The mixture A₄B₄ in a three-dimensional trap, with Gaussian forces

Four bosons A of mass 1 and four bosons B of mass 4 move in ℝ³, each with p²/2m + ½mx² (ħ = ω = 1). A pair at distance r has V = −0.2 exp(−r²) for AA, V = 0.4 exp(−r²) for AB and V = 0 for BB. E is the ground-state energy.

Bounds, including those on the pairs' levels, are rounded outwards (lower ones down, upper ones up); a tiny safety margin can shift even round values. The gap and percentages come from the printed numbers.

The total mass is 4 + 16 = 20. Post's identity makes H − 3/2 a sum of pair terms ½wp² + ½kr² + V, with k = mm′/20 and w = (m + m′)²/(20mm′). Bazley's projection certifies their levels.
pair | number | k | w | √(wk) | first order | level ≥
AA | 6 | 1/20 | 1/5 | 0.1000 | 0.1500 − 0.0385 | 0.1038
AB | 16 | 1/5 | 5/16 | 0.2500 | 0.3750 + 0.1185 | 0.4778
BB | 6 | 4/5 | 1/5 | 0.4000 | 0.6000 + 0 | 0.5999
So E ≥ 1.5 + 6 × 0.1038 + 16 × 0.4778 + 6 × 0.5999 = 13.3670.

The internal kinetic energy of A₄ and B₄ can be reshared, since any normalized mix of pᵢ − P/N, pⱼ − P′/N′ and two species' relative momentum is conjugate to r, with P and P′ their total momenta. A share s from N bosons of total mass M gives like pairs w = 4s/M, and n unlike pairs √w = Σ√(s(N − 1)²/Mn) + √((M + M′)²/20MM′n). A gives 0.37 (was 1/5) to AA and 0.63 (was 4/5) to AB; B gives 0.13 (was 1/5) to AB and 0.87 (was 4/5) to BB (0.23 s to optimize).
pair | w, rounded down | √(wk) | first order | level ≥
AA | 0.37 × 1 ≥ 0.37000 | 0.1360 | 0.2040 − 0.0279 | 0.1721
AB | [√(0.63 × 9/64) + √(0.13 × 9/256) + √(5/256)]² ≥ 0.25503 | 0.22585 | 0.3388 + 0.1287 | 0.4491
BB | 0.87 × 1/4 ≥ 0.21750 | 0.4171 | 0.6257 + 0 | 0.6256
Now E ≥ 1.5 + 6 × 0.1721 + 16 × 0.4491 + 6 × 0.6256 = 13.4718.

From above take exp(−½Σar²), with a = 0.063 for AA, 0.15 for AB and 0.8 for BB. A pair has ⟨r²⟩ = (3/2)R and ⟨exp(−r²)⟩ = (1 + R)^(−3/2), where R is its resistance in a network of conductances a. Modes within A have stiffness 4 × 0.063 + 4 × 0.15 = 0.852 and within B have stiffness 4 × 0.15 + 4 × 0.8 = 3.8. Energies are rounded up.
pair | R | (3/4)a(1/m + 1/m′) | (3/4)kR | ⟨V⟩ | all such pairs
AA | 2/0.852 ≈ 2.3474 | 0.09450 | 0.08803 | −0.03265 | 0.89928
AB | (3/4)/0.852 + (3/4)/3.8 + 1/2.400 ≈ 1.4943 | 0.14063 | 0.22415 | 0.10154 | 7.46112
BB | 2/3.8 ≈ 0.526316 | 0.30000 | 0.31579 | 0 | 3.69474
With the centre of mass, E ≤ 13.5552.

So 13.4718 ≤ E ≤ 13.5552. The gap 0.0834 is 4.6% of the trial state's Σ|⟨V⟩| = 1.82, and resharing closed 56% of Post's. Gaussians of the unrounded widths overshoot the reshared levels by totals of 0.0090 for AA, 0.0734 for AB and 0.0008 for BB, leaving 0.0002 for the trial state's extra kinetic energy and rounding. Repulsion wins, as E is above the free 12.

Changing only AB gives:
V for AB | A's share to AB | Post | reshared | upper
−0.4 exp(−r²) | 0.79 | 9.560 | 9.595 | 9.646
0.2 exp(−r²) | 0.67 | 12.605 | 12.670 | 12.698
0.8 exp(−r²) | 0.58 | 14.578 | 14.739 | 15.078